One electron on the bare nuclei of C₂H₄F₂O (SMILES COC(F)F)

The 9 nuclei of C₂H₄F₂O are fixed by this idealized Z-matrix, in bohr and degrees:
C1
O2 C1 2.7
C3 O2 2.65 C1 111
F4 C3 2.55 O2 109 C1 −60
F5 C3 2.55 O2 108 C1 −175
H6 C1 2.05 O2 111 C3 65
H7 C1 2.05 O2 111 C3 −60
H8 C1 2.05 O2 108 C3 180
H9 C3 2.05 O2 113 C1 65
One nonrelativistic electron in ℝ³ has H = −½Δ − Σ Zᵢ/rᵢ in atomic units. We enclose the deepest levels of this ion, C₂H₄F₂O⁴¹⁺.

Bounds are rounded outwards (lower ones down, upper ones up). Percentages come from the printed numbers.

Near a nucleus Z, the other 8 attract by Φ + U₁ + U₂ + …, where the multipole Uₗ has the angular mean square (Mₗrˡ)²/(2l+1), so M₁ is the field. Its 1s level should be near e = −Z²/2 − Φ. Distances are shown rounded, but all sums use them unrounded.
C1: Φ = 8/2.7 + 6/4.41 + 9/5.09 + 9/6.62 + 3×1/2.05 + 1/5.04 ≈ 9.114, so e ≈ −27.114. The fields, 1.1 from O2, 0.35 from F4, 0.31 from C3, 0.24 from H6 and 4 more, combine to M₁ = 1.61; M₂ = 0.378 and M₃ = 0.248.
O2: Φ = 6/2.7 + 6/2.65 + 9/4.23 + 9/4.21 + 3×1/3.93 + 1/3.86 ≈ 9.773, so e ≈ −41.773. The fields, 0.85 from C3, 0.82 from C1, 0.51 from F5, 0.50 from F4 and 4 more, combine to M₁ = 1.61; M₂ = 0.512 and M₃ = 0.207.
C3: Φ = 6/4.41 + 8/2.65 + 2×9/2.55 + 1/5.000 + 1/4.93 + 1/6.16 + 1/2.05 ≈ 12.492, so e ≈ −30.492. The fields, 1.4 from F4, 1.4 from F5, 1.1 from O2, 0.31 from C1 and 4 more, combine to M₁ = 1.20; M₂ = 0.400 and M₃ = 0.486.
F4: Φ = 6/5.09 + 8/4.23 + 6/2.55 + 9/4.08 + 1/4.59 + 1/5.84 + 1/6.93 + 1/3.82 ≈ 8.424, so e ≈ −48.924. The fields, 0.92 from C3, 0.54 from F5, 0.45 from O2, 0.23 from C1 and 4 more, combine to M₁ = 1.96; M₂ = 0.487 and M₃ = 0.147.
F5: Φ = 6/6.62 + 8/4.21 + 6/2.55 + 9/4.08 + 1/7.25 + 1/7.30 + 1/8.06 + 1/3.74 ≈ 8.033, so e ≈ −48.533. The fields, 0.92 from C3, 0.54 from F4, 0.45 from O2, 0.14 from C1 and 4 more, combine to M₁ = 1.98; M₂ = 0.515 and M₃ = 0.153.

Cutting space into disjoint balls and their exterior, with Neumann conditions, lowers every level. For a nucleus alone in a ball of radius d, the slopes of hydrogen's regular s and p solutions at Zd give floors, in units of Z²: F (d = 1.1) has its first two levels above −0.501×81 and −0.142×81; O (d = 0.7) has its first two levels above −0.503×64 and −0.181×64; C (d = 0.8) has its first two levels above −0.509×36 and −0.193×36; H (d = 0.6) has no level under −2.557. In C3's ball the others attract by at most Σ Z/(distance − 0.8) ≈ 6/3.61 + 8/1.85 + 2×9/1.75 + 1/4.20 + 1/4.13 + 1/5.36 + 1/1.25, which rounds up to 17.8. The exterior's potential is harmonic, so it is lowest on some ball's surface. For each ball, here are that attraction, the floors under its first two levels, and the floor under the potential on its surface.
ball | others | first | second | surface
C1 | 12.2 | −30.6 | −19.2 | −19.7
O2 | 12.5 | −44.7 | −24.1 | −24.0
C3 | 17.8 | −36.2 | −24.8 | −25.3
F4 | 12.3 | −52.9 | −23.9 | −20.5
F5 | 11.7 | −52.3 | −23.3 | −19.9
H9 (the worst H) | 14.2 | −16.8 | – | −15.9
So at most 5 levels lie under ρ = −25.3, set by C3's surface, and the ground energy is at least −52.9, against −882 for the united atom.

With that count, Temple's lower bound lies about σ²/(−25.3 − e) under the energy of a trial function with variance σ². A plain 1s has σ² ≈ M₁²/Z² + 9M₂²/2Z⁴ + 45M₃²/Z⁶. The factor 1 + Σ Uₗ(1/(lZ²) + r/((l+1)Z)), over l ≤ L, cancels those multipoles and gains about 9M₁²/4Z⁴ + 15M₂²/2Z⁶ + 525M₃²/8Z⁸.
C1: σ² ≈ 1.61²/36 + 0.378²/288 + 0.248²/1037 ≈ 0.073, and with every remainder bounded it is at most 0.073, costing 0.073/1.81 = 0.040. Polarizing gains 0.0045 + 2.3×10⁻⁵ + 2.4×10⁻⁶, and leaves σ² ≤ 0.0012, 0.00030, 0.00021 for L = 1, 2, 3.
O2: σ² ≈ 1.61²/64 + 0.512²/910 + 0.207²/5825 ≈ 0.041, and with every remainder bounded it is at most 0.041, costing 0.041/16.5 = 0.0025. Polarizing gains 0.0014 + 7.5×10⁻⁶ + 1.7×10⁻⁷, and leaves σ² ≤ 0.00034, 2.6×10⁻⁵, 1.6×10⁻⁵ for L = 1, 2, 3.
C3: σ² ≈ 1.20²/36 + 0.400²/288 + 0.486²/1037 ≈ 0.041, and with every remainder bounded it is at most 0.042, costing 0.042/5.19 = 0.0081. Polarizing gains 0.0025 + 2.6×10⁻⁵ + 9.2×10⁻⁶, and leaves σ² ≤ 0.00077, 0.00038, 9.6×10⁻⁵ for L = 1, 2, 3.
F4: σ² ≈ 1.96²/81 + 0.487²/1458 + 0.147²/11810 ≈ 0.048, and with every remainder bounded it is at most 0.048, costing 0.048/23.6 = 0.0020. Polarizing gains 0.0013 + 3.3×10⁻⁶ + 3.3×10⁻⁸, and leaves σ² ≤ 0.00024, 1.6×10⁻⁵, 1.4×10⁻⁵ for L = 1, 2, 3.
F5: σ² ≈ 1.98²/81 + 0.515²/1458 + 0.153²/11810 ≈ 0.049, and with every remainder bounded it is at most 0.049, costing 0.049/23.2 = 0.0021. Polarizing gains 0.0013 + 3.7×10⁻⁶ + 3.6×10⁻⁸, and leaves σ² ≤ 0.00027, 1.7×10⁻⁵, 1.4×10⁻⁵ for L = 1, 2, 3.

Lehmann's method treats the 5 functions together: if (H−λ)(H−ρ) is negative on the span of m of them, m levels lie between λ and ρ. Terms between sites are bounded by Cauchy–Schwarz. This and Ritz's upper bounds take 0.6 s of interval arithmetic. The table has each level's enclosure without polarization, its widths before rounding as L grows, and the best enclosure.
level | near | L=0 | widths at L=1, 2, 3 | best | width/Φ
1 | F4 | [−48.9260, −48.9239] | 1×10⁻⁵, 6×10⁻⁷, 5×10⁻⁷ | [−48.9252334, −48.9252328] | 7×10⁻⁶%
2 | F5 | [−48.5352, −48.5330] | 1×10⁻⁵, 6×10⁻⁷, 5×10⁻⁷ | [−48.5343969, −48.5343962] | 9×10⁻⁶%
3 | O2 | [−41.7757, −41.7731] | 2×10⁻⁵, 1×10⁻⁶, 8×10⁻⁷ | [−41.7745486, −41.7745477] | 9×10⁻⁶%
4 | C3 | [−30.4998, −30.4916] | 0.0001, 7×10⁻⁵, 2×10⁻⁵ | [−30.49423, −30.49420] | 0.0002%
5 | C1 | [−27.155, −27.114] | 0.0006, 0.0001, 0.0001 | [−27.1191, −27.1189] | 0.002%

The F levels spread over at least 0.390, from F4 up to F5. The C levels spread over at least 3.37, from C3 up to C1. To more digits C1's e is in [−27.1144398, −27.1144397], so level 5 lies between 0.00446 and 0.00467 below it. The balls' −52.9 was 8.1% too low.